Error bounds on the O–Mg spin correlation in HOMg

HOMg is linear, in the order H–O–Mg along z. It has O–H = 0.96 Å and O–Mg = 1.78 Å. Ĥ is the Coulomb Hamiltonian of 9 electrons (12 more are frozen) in 9 orbitals: 5σ² 6σ² 2π⁴ 7σ¹ of Hartree–Fock (ROHF) in cc-pVDZ, and the 4 virtual combinations closest to the ANO-RCC-MB space. Its rounded integrals define a finite-basis problem, not the continuum one. Energies are in mEh, with totals counted from E(ROHF) = −275.079 Eh. The spin-averaged Fock levels are 5σ −1214 (78% on O), 6σ −602 (75% on O), 2π −420 (96% on O), 7σ −115 (99% on Mg), 3π 115 (96% on Mg), 8σ 250 (83% on Mg) and 9σ 681 (62% on H). Percentages are uncertified weights of orbitals on atoms and, below, of vectors in excitations i → a of the ROHF determinant (only the largest are listed).

ψ is the lowest of 2308 ²A₁ states (in C₂v), and A is the O–Mg spin correlation, the scalar product of the valence spins on the two atoms. Operators are projected on these states. Atomic orbitals are the valence ANO-RCC-MB functions, projected on the active orbitals and Löwdin-orthogonalized. Enclose ⟨A⟩ in ψ from the means E, a and standard deviations σ, Δ of Ĥ, A in trial states φ: configuration interaction truncated by excitation rank. A sharp floor under the second level may be used. Bounds are rounded outwards. Widths are taken from the printed bounds; other table entries, intermediate steps and diagnostics use unrounded values.

As an exception, ratios quoted in the text come from the printed numbers. Bounds on sin θ are rounded up, and the worst-case cos θ down.

On the ²A₁ states, verified factorizations give A₋ = −6 ≤ A ≤ A₊ = 0.25. The determinant's Δ² = 0.625² is 28% 2π → 3π, 18% 5σ → 8σ and 15% 6σ → 9σ, and its σ² = 265² is 30% 6σ² → 9σ², 13% 5σ 6σ → 8σ 9σ and 10% 6σ 2π → 3π 9σ. The second ²A₁ level (91% 2π → 3π), rounded down, is β = 191. A verified Cholesky factorization of Ĥ − β plus a rank-one term proves that only ψ lies below it (this step needs the whole matrix, and is not timed below).

Write ψ = φ cos θ + χ sin θ, with χ ⊥ φ. Any admixture of levels above β adds to the spread of φ's energy, so (Temple, Eckart) tan θ ≤ σ/(β − E), which for CISD is 74.85/(191 + 38.8): at worst, sin θ = 0.310 and cos θ = 0.9507. If B ⪰ 0 has mean b in φ, Cauchy–Schwarz gives ⟨B⟩ ≥ ⟨ψ|B|φ⟩²/b ≥ (b cos θ − Δ sin θ)²/b for a positive bracket (Weinhold). Here a = −0.379 and Δ = 0.6968. For B = A + 6 the bracket is 5.621×0.9507 − 0.6968×0.310 = 5.128, so ⟨A⟩ ≥ −6 + 5.128²/5.621 ≈ −1.4. For B = 0.25 − A the bracket is 0.629×0.9507 − 0.6968×0.310 = 0.382, so ⟨A⟩ ≤ 0.25 − 0.382²/0.629 ≈ 0.02.

The same steps for each trial state, with the milliseconds taken to find it, give:
φ | dimension | ms | E | σ | a | Δ | sin θ ≤ | lower | upper
ROHF | 1 | <0.1 | 0.0 | 265 | −0.279 | 0.625 | 0.812 | −4.60 | A₊
CIS | 17 | 0.3 | −0.3 | 265 | −0.289 | 0.635 | 0.812 | −4.61 | A₊
CISD | 139 | 2 | −38.8 | 74.9 | −0.379 | 0.697 | 0.310 | −1.32 | 0.02
CISDT | 571 | 33 | −40.3 | 38.4 | −0.380 | 0.689 | 0.164 | −0.76 | −0.16
CISDTQ | 1345 | 350 | −40.7 | 16.1 | −0.383 | 0.692 | 0.0693 | −0.51 | −0.28
CISDTQ5 | 1989 | 1500 | −40.7 | 2.48 | −0.384 | 0.692 | 0.0108 | −0.400 | −0.368
CISDTQ56 | 2251 | 2200 | −40.7 | 0.398 | −0.3837 | 0.692 | 0.00172 | −0.3862 | −0.3813

The ROHF value, −0.27939, is first excluded by CISDTQ, and CISDTQ56 proves that correlation in this space lowers ⟨A⟩ by 0.1019 to 0.1069. ⟨A⟩ is negative, as CISDT is the first to prove. The width at CISDTQ56 is 4.7% of 0.105, the distance from ROHF's −0.279 to the uncertified true −0.384.

Diagonalization (uncertified) gives E₀ = −40.73 and ⟨A⟩ = −0.38374, and locates the slack. For some of the trial states, the table compares the bound on sin θ that an exact E₀ would allow with the true value, and then shows what the error χ is made of and how much it changes ⟨A⟩:
φ | E − E₀ | Eckart's √((E − E₀)/(β − E₀)) | true sin θ | χ | unsigned cosine of χ and (A − a)φ | linear term, sin 2θ ⟨χ, Aφ⟩ | ⟨A⟩ − a
CISD | 1.9 | 0.091 | 0.033 | 60% triples | 0.094 | −0.0043 | −0.0049
CISDT | 0.47 | 0.046 | 0.014 | 79% quadruples | 0.18 | −0.0034 | −0.0035
CISDTQ | 0.057 | 0.016 | 0.0039 | 89% 5-fold excitations | 0.046 | −0.00025 | −0.00026
CISDTQ5 | 0.00094 | 0.0021 | 0.00042 | 89% 6-fold excitations | 0.0016 | −9.2×10⁻⁷ | −9.9×10⁻⁷
CISDTQ56 | 2.2×10⁻⁵ | 0.00031 | 5.6×10⁻⁵ | 92% 7-fold excitations | 0.0051 | −3.9×10⁻⁷ | −3.9×10⁻⁷

At CISDT, the bound on sin θ is 12 times the truth: it allows for an error only 232 above E₀, while the root-mean-square excitation is 2830. For CISDT, (A − a)φ is 73% singles and χ mainly quadruples, and taking the two as parallel overstates the linear term 5.6-fold.

With CISDTQ56's sin θ ≤ 0.00172, other observables are bounded too:
observable | range | ROHF | a | Δ | lower | upper
inverse-distance sum at H, Σ1/r over the active electrons, with r measured from the H nucleus (in a₀⁻¹) | [1.79, 6.31] | 4.7455 | 4.7160 | 0.440 | 4.7144 | 4.7175
spin population of H, n↑ − n↓ on that atom for the largest S_z | [−1, 1] | 0.0067 | 0.0103 | 0.424 | 0.0088 | 0.0118

Varying O–Mg, with new orbitals, CISDTQ56 gives:
O–Mg | β − E | σ | sin θ ≤ | range | a | Δ | lower | upper
1.50 Å | 281 | 0.457 | 0.00163 | [−6, 0.25] | −0.3807 | 0.695 | −0.3830 | −0.3784
1.78 Å | 232 | 0.398 | 0.00172 | [−6, 0.25] | −0.3837 | 0.692 | −0.3862 | −0.3813
2.10 Å | 174 | 0.274 | 0.00158 | [−6, 0.25] | −0.3695 | 0.674 | −0.3717 | −0.3674
2.40 Å | 127 | 0.216 | 0.00171 | [−6, 0.25] | −0.3539 | 0.656 | −0.3562 | −0.3516
2.80 Å | 74 | 0.268 | 0.00361 | [−6, 0.25] | −0.3548 | 0.643 | −0.3596 | −0.3501